Two qubits with ZZ coupling, and one mode with transverse coupling

With Pauli matrices X, Y, Z and an untruncated oscillator a, in units of a's quantum,
H = 0.25Z₁ + 0.5Z₂ − 0.25Z₁Z₂ + a†a + 0.5X₂(a + a†).
Bound the ground energy E from below, by sums of squares and by constraints on the ground state's moments.

Bounds are rounded outwards (lower ones down, upper ones up). Gaps and percentages come from the printed numbers, unless stated otherwise.

H is real and commutes with Z₁ and Z₂(−1)^(a†a). A Ritz state with up to 6 quanta gives E ≤ −1.10647558, which is S ≈ 0.106 below the uncoupled level at −1.000. Dropping the square A†A with A = 0.5X₂ + a leaves −0.25 + 0.25Z₁ + 0.5Z₂ − 0.25Z₁Z₂, so E ≥ −1.2500, a gap of 1.4 S.

Any other squares A†A may be dropped too, if what remains acts on the qubits alone. Letting A combine a, a† and qubit operators of the same symmetry gives −1.1125, closing 96% of that gap. Further terms in A, the best pair first, with the runners-up in brackets:
Z₂a and Z₂a†: −1.10681, 99.8% closed (in their place, the pair with Z₁Z₂a would reach about −1.10681 and that with Z₁a −1.11245).

Pruned and rounded, such a certificate is H = R + Σ Qᵢⱼvᵢ†vⱼ, with Q positive semidefinite and given by its lower triangle:
v = (X₂, iY₂, a, a†),
Q = [0.466; −0.375, 0.339; 0.362, −0.137, 0.941; 0.138, −0.137, 0, 0.059].
Expanding reproduces H's terms with oscillators, here up to adjoints:
X₂a: 0.362 + 0.138 = 0.5
a†a: 0.941 + 0.059 = 1
iY₂a: 0.137 − 0.137 = 0
What remains is R = −0.864 + 0.25(Z₁ − Z₂) − 0.25Z₁Z₂, whose lowest eigenvalue gives E ≥ −1.114. This short version closes 95% of the first gap.

Allowing every A that is linear in the oscillator is the same as minimizing ⟨H⟩ over moments of degree 2 with all ⟨A†A⟩ ≥ 0, and gives −1.10681. An eigenstate also has ⟨[H, O]⟩ = 0, which that optimum violates. Of the most violated cases, these four gain most, with shares from unrounded bounds:
[H, Z₁X₂a] = −0.5Z₁ − 0.5iY₂a − Z₁X₂a + iZ₁Y₂a has the mean −0.0028. Imposed alone, it closes 1.2% of what is left.
[H, X₂a] = −0.5 − X₂a + iY₂a − 0.5iZ₁Y₂a has the mean 0.0028. Imposed alone, it closes 1.2% of what is left.
[H, iY₂a] = −0.5Z₂ + X₂a − iY₂a − 0.5Z₁X₂a − Z₂a² − Z₂a†a has the mean 0.0028. Imposed alone, it closes under 1% of what is left.
[H, iZ₁Y₂a] = −0.5Z₁Z₂ − 0.5X₂a + Z₁X₂a − iZ₁Y₂a − Z₁Z₂a² − Z₁Z₂a†a has the mean −0.0028. Imposed alone, it closes under 1% of what is left.
A ground state has ⟨O†[H, O]⟩ ≥ 0 as well, since O cannot lower its energy. One case limits the fourth moment:
O = a²: ⟨X₂a†²a + 2a†²a²⟩ ≤ 0.

In the table O runs over the products whose commutator fits the degree, and ⟨Oᵢ†[H, Oⱼ]⟩ is a positive matrix.
constraints | moments | lower bound | gap/S | time
degree 2: squares | 15 | −1.10681 | 0.0032 | 10 ms
and [H, O] | 15 | −1.10669 | 0.0020 | 20 ms
and O†[H, O] | 15 | −1.10669 | 0.0020 | 40 ms
degree 4: squares alone | 35 | −1.10681 | 0.0032 | 40 ms
and O†[H, O] for O = a² | 35 | −1.10647634 | 7.2e-6 | 30 ms
and [H, O] | 35 | −1.10647610 | 4.9e-6 | 30 ms
and O†[H, O] | 35 | −1.10647560* | 1.9e-7 | 80 ms
*Proved, but the solver was too inaccurate to tell whether these constraints give more.
Squares of degree 4 alone gain nothing, as their quartic terms cannot cancel. The solver's residuals are bounded with the ground state's ‖aᵏψ‖ ≤ 0.5ᵏ, which follows from taking those powers for O. Maximizing ⟨H⟩ under the last row's constraints gives E ≤ −1.1064755 with no trial state.

With ⟨H⟩ held below the Ritz bound, the sixth row encloses these moments of the equal mixture of ground states:
moment | first row's optimum (uncertified) | proved
⟨Z₁⟩ | −1.000 | [−1.0000, −0.9999]
⟨Z₂⟩ | −0.913 | [−0.9134, −0.9132]
⟨Z₁Z₂⟩ | 0.913 | [0.9132, 0.9134]
⟨X₂a⟩ | −0.229 | [−0.2269, −0.2268]
⟨a²⟩ | 0.115 | [0.1134, 0.1135]
⟨a†a⟩ | 0.057 | [0.0553, 0.0554]